Quantum free energy of a sextic oscillator at T = 1/2

With ħ and Boltzmann's constant 1, H = p²/2 + V on the whole line, and V = 4x⁶. Bound F = −T ln Z, where Z = tr e^(−H/T).

Bounds are rounded outwards (lower ones down, upper ones up), and the gaps between them come from the printed numbers, unless stated otherwise.

Take a Gaussian state centred at 0 with variances 1/6 in x and 26/17 in p. By Wick, ⟨x⁶⟩ = 5/72, so ⟨H⟩ = 13/17 + 5/18 = 319/306. The variances' product is (n + ½)² = 13/51, and that Bose occupation n gives the entropy S = (n + 1)ln(n + 1) − n ln n ≈ 0.0309. Any state has ⟨H⟩ − TS ≥ F (Gibbs–Bogoliubov), so F ≤ 1.0271.

Oscillator states |n⟩ of frequency 3 have ⟨H⟩ = (10/27)n³ + (5/9)n² + (121/54)n + 37/36, whose lowest values are 1.028, 4.194, 10.694, 22.750, 42.583. By Peierls's inequality their Boltzmann factors sum to at most Z, so all those with n ≤ 39 together give F ≤ 1.0269.

From below, V = (4/3)x² − 8/27 + P with P = (4x² + 8/3)(x² − 1/3)² ≥ 0. Dropping P lowers every level, and leaves a harmonic well with floor −8/27 and ω² = 8/3. The floor plus T ln(2 sinh(ω/2T)), about −0.2963 + 0.7970, gives F ≥ 0.5007.

Golden–Thompson, tr e^(A+B) ≤ tr e^A e^B, puts F above its classical value: Z ≤ √(T/2π) ∫e^(−V/T). The first factor is 0.2821, and interval arithmetic puts the integral at most 1.312, so F ≥ 0.4969. Keeping ω²x²/2 with the kinetic energy, for ω = 9/4, Mehler's kernel gives Z ≤ √(ω/(2π sinh(ω/T))) ∫exp((κx² − V)/T) with κ = ω²/2 − Tω tanh(ω/2T) ≈ 1.431. The first factor is 0.089203, and with κ unrounded the integral is at most 2.34062, so F ≥ 0.7832.

Jensen's inequality for paths about their centroid (Feynman–Hibbs) smears V with variance 1/(12T) = 1/6 into 4x⁶ + 10x⁴ + 5x² + 5/18. The same formula then bounds Z from below, with an integral of at least 0.29088, so F ≤ 1.2502. Binding paths to their centroid with frequency ω = 16/5 (Feynman–Kleinert) cuts the variance to v = (T/ω²)(u coth u − 1) ≈ 0.107942, where u = ω/2T, and adds T ln(sinh u/u) − ω²v/2 ≈ 0.11836. The potential is then about 4x⁶ + 6.477x⁴ + 2.097x² + 0.1938. Unrounded, it gives an integral of at least 0.4645, so F ≤ 1.0162.

Another split, picked for its gap in a larger basis, is V = (27/4)x² − 27/8 + P with P = (4x² + 6)(x² − 3/4)². Now keep P, and let Π project on the harmonic well's lowest states. The levels of ΠHΠ bound F from above. Replacing P by the smaller PΠ(ΠPΠ)⁻¹ΠP (Bazley–Fox) bounds it from below, and changes only finitely many harmonic levels, so the rest sum exactly. Gaps are relative to the estimated mean energy above V's minimum, Δ ≈ 0.975.
states | F ≥ | F ≤ | gap/Δ | time
2 | 0.936 | 1.068 | 14% | <0.01 s
4 | 0.936 | 1.010 | 7.6% | <0.01 s
6 | 0.9563 | 0.9641 | 0.80% | <0.01 s
8 | 0.9598 | 0.9640 | 0.43% | <0.01 s
12 | 0.96019 | 0.96046 | 0.028% | <0.01 s
16 | 0.960323 | 0.960388 | 0.0067% | <0.01 s
24 | 0.9603403 | 0.9603418 | 0.00015% | <0.01 s
With 12 states the first levels lie in [0.9625, 0.9628], [3.647, 3.650], [7.62, 7.64], [12.53, 12.58], [18.21, 18.46]. With the first split, 12 states would leave an unrounded gap of 2.0% of Δ.

These are the bounds on F over a range of temperatures, with each simple method's parameters chosen anew.
T | harmonic: F ≥ | classical: F ≥ | Mehler: F ≥ | 24 states | Gaussian: F ≤ | Peierls: F ≤ | Hibbs: F ≤ | Kleinert: F ≤
2 | −0.442 | 0.139 | 0.307 | [0.437, 0.438] | 0.624 | 0.575 | 0.468 | 0.457
1 | 0.315 | 0.531 | 0.750 | [0.895, 0.896] | 0.984 | 0.982 | 0.975 | 0.934
1/2 | 0.500 | 0.496 | 0.783 | [0.960, 0.961] | 1.028 | 1.027 | 1.251 | 1.017
1/4 | 0.519 | 0.364 | 0.733 | [0.962, 0.963] | 1.028 | 1.028 | 3.033 | 1.026
1/8 | 0.521 | 0.239 | 0.676 | [0.962, 0.963] | 1.028 | 1.028 | 18.355 | 1.027